Sturmian bounds for BeHeH₄⁹⁺ as a piece of the body-centred cubic lattice

Nuclei 1–6, of charges 4, 1, 1, 1, 2, 1, are fixed at (0,0,0), (0,2,0), (1,1,1), (2,0,0), (2,2,0) and (3,3,1), in units of 0.6/√3. An electron in ℝ³, at distances r₁, …, r₆ from them, has H = −½Δ − 4/r₁ − 1/r₂ − 1/r₃ − 1/r₄ − 2/r₅ − 1/r₆ in atomic units. We enclose its ground energy E.

Bounds are rounded outwards (lower ones down, upper ones up), and the ratios Mv/v up for E's lower bound and down for its upper one. Gaps and percentages of −E come from the printed bounds.

The point group Cs makes the sites within {2,4} equivalent. The table gives the distances Rᵢⱼ, the potential of the other charges Zⱼ, and ⟨H⟩ (rounded up) in each nucleus's own 1s orbital. Distances, overlaps and matrices are shown rounded, but used unrounded.
site | to 1 | to 2 | to 3 | to 4 | to 5 | to 6 | Σ Zⱼ/Rᵢⱼ | 1s energy
1 | 0 | 0.693 | 0.6 | 0.693 | 0.980 | 1.51 | 7.26 | −15.1
2 | 0.693 | 0 | 0.6 | 0.980 | 0.693 | 1.15 | 12.2 | −7.77
3 | 0.6 | 0.6 | 0 | 0.6 | 0.6 | 0.980 | 14.4 | −8.14
5 | 0.980 | 0.693 | 0.6 | 0.693 | 0 | 0.6 | 10.3 | −10.9
6 | 1.51 | 1.15 | 0.980 | 1.15 | 0.6 | 0 | 8.74 | −6.65
Site 1 gives E ≤ −15.1, and merging all 10 units of charge gives E ≥ −50.

In the inner product of −½Δ + k²/2, k/rᵢ = Σₙ Pᵢₙ/n, where Pᵢₙ projects on the n² Sturmians of shell n about site i (hydrogen orbitals, all with exponent k). So H ≥ −k²/2 exactly when K = Σ ZᵢPᵢₙ/n is at most k (Birman–Schwinger). Past shell N, replacing 1/n by 1/(N+1) raises K and gives a lower bound on E, while replacing it by 0 gives an upper bound. As Σₙ Pᵢₙ = 1, either leaves a finite matrix.

For N = 1, K ≤ 5 + ½Σ ZᵢPᵢ₁, and that sum's nonzero eigenvalues are those of Mᵢⱼ = S(Rᵢⱼ)Zⱼ, with the overlap S(R) = (1+kR)e^(−kR). For a positive v, the top one lies between the least and greatest (Mv)ᵢ/vᵢ (Collatz–Wielandt). At k = 7.1, S(0.6) = 0.074, S(0.693) = 0.043, S(0.980) = 0.0076, S(1.15) = 0.0026 and the rest are under 0.0005. Here are M, with its columns summed over equivalent sites, and a v:
M | 1 | 2,4 | 3 | 5 | 6 | v | Mv/v
1 | 4 | 0.086 | 0.074 | 0.015 | <0.001 | 1 | 4.177
2 | 0.173 | 1.008 | 0.074 | 0.086 | 0.003 | 1 | 1.344
3 | 0.297 | 0.149 | 1 | 0.149 | 0.008 | 1 | 1.602
5 | 0.030 | 0.086 | 0.074 | 2 | 0.074 | 1 | 2.266
6 | 0.001 | 0.005 | 0.008 | 0.149 | 1 | 1 | 1.163
So K ≤ 5 + 4.177/2 ≤ 7.1, and E ≥ −25.205.
For the upper bound, K ≥ Σ ZᵢPᵢ₁. At k = 4.2, S(0.6) = 0.283, S(0.693) = 0.213, S(0.980) = 0.083, S(1.15) = 0.047 and S(1.51) = 0.013. Here are M, with its columns summed over equivalent sites, and a v:
M | 1 | 2,4 | 3 | 5 | 6 | v | Mv/v
1 | 4 | 0.426 | 0.283 | 0.167 | 0.013 | 5 | 4.231
2 | 0.852 | 1.083 | 0.283 | 0.426 | 0.047 | 1 | 6.336
3 | 1.133 | 0.566 | 1 | 0.566 | 0.083 | 2 | 4.398
5 | 0.334 | 0.426 | 0.283 | 2 | 0.283 | 1 | 4.662
6 | 0.052 | 0.093 | 0.083 | 0.566 | 1 | 0 | –
So K reaches 4.231 ≥ 4.2, and E ≤ −8.82.

More shells, with k tuned, give these bounds in interval arithmetic. Only functions invariant under Cs are needed, as the ground state is positive.
N | functions | tail 10/(N+1) | lower | upper | gap/(−E) | time
1 | 5 | 5 | −24.6 | −9.1 | 99% | 20 ms
2 | 21 | 10/3 | −18.6 | −12.0 | 42% | 30 ms
3 | 54 | 5/2 | −16.9 | −14.0 | 19% | 30 ms
4 | 110 | 2 | −16.3 | −14.8 | 9.6% | 30 ms
6 | 315 | 10/7 | −15.88 | −15.38 | 3.2% | 80 ms
8 | 684 | 10/9 | −15.78 | −15.54 | 1.5% | 0.4 s
11 | 1650 | 5/6 | −15.73 | −15.62 | 0.70% | 2.6 s
From N = 6 to 11 the gap falls like N^−2.5. The upper bound passes site 1's −15.1 by N = 6. An uncertified Ritz calculation in 321 Gaussians gives −15.69.

A cut only misprices the weight beyond it. Here, uncertified, are the N = 11 trial state's weights ⟨Pᵢₙ⟩ in percent, the Gaussians' ⟨1/rᵢ⟩ = −∂E/∂Zᵢ, and the same derivative of the N = 2 lower bound.
site | n=1 | 2 | 3 | 4 | 5 | 6 | 7 | n>7 | ⟨1/rᵢ⟩ | at N=2
1 | 78.7 | 16.3 | 4.0 | 0.7 | 0.1 | 0.1 | <0.1 | 0.1 | 3.68 | 5.55
2 | 7.5 | 29.1 | 36.4 | 12.6 | 4.9 | 2.5 | 1.7 | 5.3 | 1.60 | 2.04
3 | 16.2 | 38.6 | 27.3 | 6.8 | 3.8 | 1.9 | 1.2 | 4.2 | 1.95 | 2.20
5 | 4.2 | 13.7 | 27.6 | 25.4 | 10.3 | 5.4 | 3.2 | 10.2 | 1.25 | 1.92
6 | 0.2 | 1.5 | 6.9 | 17.0 | 23.6 | 17.7 | 8.6 | 24.5 | 0.754 | 1.87
So ⟨−½Δ⟩ ≈ −15.69 + 4×3.68 + 2×1.60 + 1.95 + 2×1.25 + 0.754 ≈ 7.4. Cutting only some sites from 8 shells to 2 drops the lower bound from −15.78 to −16.58 for {5} (5.1% of −E), −16.45 for {6} (4.3%), −16.20 for {2,4} (2.7%), −15.92 for {3} (0.90%) and −15.80 for {1} (0.13%).

Multiplying every length by t, at N = 8, with the nuclear repulsion U ≥ 48.58/t:
t | E | gap/(−E) | E + U at least
0.25 | [−31.973, −31.943] | 0.094% | 162
0.5 | [−22.971, −22.909] | 0.27% | 74.1
0.75 | [−18.40, −18.27] | 0.71% | 46.3
1 | [−15.78, −15.54] | 1.5% | 32.8
1.25 | [−14.20, −13.80] | 2.9% | 24.6
1.5 | [−13.20, −12.61] | 4.7% | 19.1
2 | [−12.1, −11.0] | 10% | 12.1
E rises with t (Lieb–Simon), so each row's lower bound holds out to the next, starting from −50 at t = 0. That keeps E + U above Be³⁺'s −8 for all t ≤ 2.